The C2–C3 π bond order in pyrylium from density matrices under an energy cap

Pyrylium, C₅H₅O⁺, is the planar ring O–CH–CH–CH–CH–CH, numbered 1 to 6 in that order. The ring atoms lie on a circle in the yz plane, with z pointing from its centre to O1 and numbers increasing from +z towards +y, and outside bonds are radial. Its bonds, and their symmetric copies, are O1–C2 = 1.32, C2–C3 = 1.38, C3–C4 = 1.40 and C–H = 1.09 Å. Ĥ is the Coulomb Hamiltonian of 6 π electrons (36 more are frozen) in 6 orbitals: π₁² π₂² π₃² of Hartree–Fock (RHF) in cc-pVDZ, and the 3 virtual π combinations closest to the STO-3G space. Its rounded integrals define a finite-basis problem, not the continuum one. Energies are in mEh, with totals counted from E(RHF) = −266.866 Eh. The Fock levels are π₁ −881 (66% on O1), π₂ −646 (35% on C4), π₃ −579 (26% each on C2 and C6), π₄ −86 (37% on C4), π₅ 7 (26% each on C3 and C5) and π₆ 197 (27% on C4). Percentages are uncertified weights of orbitals on atoms and, below, of vectors in excitations i → a of the RHF determinant (only the largest are listed).

ψ is the lowest of 95 ¹A₁ states (in C₂v), and A is the C2–C3 π bond order, ½(u†v + v†u) summed over spin, for their atomic p_x orbitals u and v, averaged over its C₂v images. Operators are projected on these states. Atomic orbitals are the valence STO-3G functions, projected on the active orbitals and Löwdin-orthogonalized. Enclose ⟨A⟩ in ψ by semidefinite programs over the 204 elements of the one- and two-electron density matrices, given the electron number N, the spin S and an upper bound U on the energy. Bounds are rounded outwards. Widths are taken from the printed bounds; other table entries, intermediate steps and diagnostics use unrounded values.

The one-electron matrix of A has the rounded eigenvalues −0.25 (×2), 0 (×2), 0.25 (×2). Filling the unrounded ones from either end with 3 pairs gives A₋ = −1 ≤ A ≤ A₊ = 1. Shell by shell, RHF gives 2×0.0569 (π₁) + 2×0.0579 (π₂) + 2×0.2499 (π₃) ≈ 0.729. Every state has ⟨O†O⟩ ≥ 0 for O ~ aa (D), a†a† (Q) and a†a (G), and ⟨O†O + OO†⟩ ≥ 0 for aaa (T1) and a†aa (T2). For O ~ a†a that keep its spin and spatial symmetry, the eigenstate ψ also obeys 7 Brillouin equations ⟨[Ĥ, O]⟩ = 0 (B) and, being the lowest, stability, ⟨[O†, [Ĥ, O]]⟩ ≥ 0 (St). So ⟨A⟩ lies between the extremes of A over all density matrices that pass these tests and have ⟨Ĥ⟩ ≤ U; no gap is needed. With U = −59.83, from full CI, verified dual solutions give these intervals, whose widths are in units of 0.0463, the distance from RHF's 0.7295 to the uncertified true 0.6832:
conditions | largest block | seconds | energy ≥ | ⟨A⟩ | width
D and occupations ≤ 2 | 13 | 0.063 | −1282 | [−0.90, A₊] | 41
DQ | 13 | 0.077 | −259 | [−0.15, 0.86] | 22
DQG | 20 | 0.13 | −72 | [0.57, 0.76] | 4.1
DQG + B | 20 | 0.13 | −72 | [0.60, 0.73] | 2.8
DQG + T1 + T2 | 112 | 1.5 | −60.15 | [0.667, 0.697] | 0.65
DQG + T1 + T2 + B | 112 | 1.6 | −60.15 | [0.673, 0.692] | 0.41

B removes 32% of the DQG width. It cannot raise the energy bound, since the relaxed set is closed under orbital rotations. T1 and T2 take the distance from that bound to U from 12.17 to 0.32, for which a square-root law predicts a width of 0.19×√(0.32/12.17) ≈ 0.031; it is 0.03. Keeping occupations between 0 and 2, DQG + B gives [0.56, 0.73] without D, [0.56, 0.74] without Q and [−0.15, 0.81] without G.

On states of this N and S, with the squares O†O sorted by O's spin, the DQG certificates read, with rounded multipliers, A − 0.57 ⪰ 0.00446(U − Ĥ) + squares, whose mean in ψ includes 43% from singlet G, 22% from triplet G and 14% from singlet D; and 0.76 − A ⪰ 0.00318(U − Ĥ) + squares, whose mean in ψ includes 36% from singlet G, 29% from triplet G and 13% from singlet Q. DQG's extreme one-electron density matrices (uncertified) differ most in:
element | of A | at the minimum | in ψ | at the maximum
π₂–π₄ | 0.124 | −0.189 | −0.044 | 0.113
π₂–π₆ | 0.059 | −0.065 | 0.010 | 0.074
π₁–π₄ | 0.056 | −0.011 | 0.042 | 0.111
π₃ | 0.25 | 1.845 | 1.928 | 1.953
The minimum has |⟨[Ĥ, O]⟩| = 100 for the rotation of π₂ into π₄, and a violated doublet T2 condition, led by a†(π₁) a(π₂) a(π₃). The maximum has |⟨[Ĥ, O]⟩| = 130 for the rotation of π₂ into π₄, and a violated doublet T2 condition, led by a†(π₄) a(π₆) a(π₃).

Looser caps give these intervals, beside the extremes over genuine states under the same cap:
cap U | all ¹A₁ states (uncertified) | DQG | DQG + B | DQG + B + St
none | – | [A₋, A₊] | [−0.98, 0.98] | [−0.10, 0.92]
0 (RHF) | [0.45, 0.85] | [0.40, 0.86] | [0.46, 0.78] | [0.46, 0.78]
−56.9 (CISD) | [0.638, 0.725] | [0.56, 0.77] | [0.59, 0.73] | [0.59, 0.73]
−59.83 (full CI) | [0.6817, 0.6848] | [0.57, 0.76] | [0.60, 0.73] | [0.60, 0.73]

Under the RHF cap, DQG + B gives a narrower interval than perfect knowledge of which density matrices belong to states would. With no cap, B and St leave 51% of DQG's interval, and B alone 98%. The RHF value, 0.7295, is first excluded by DQG + T1 + T2, and DQG + T1 + T2 + B proves that correlation in this space lowers ⟨A⟩ by 0.037 to 0.057.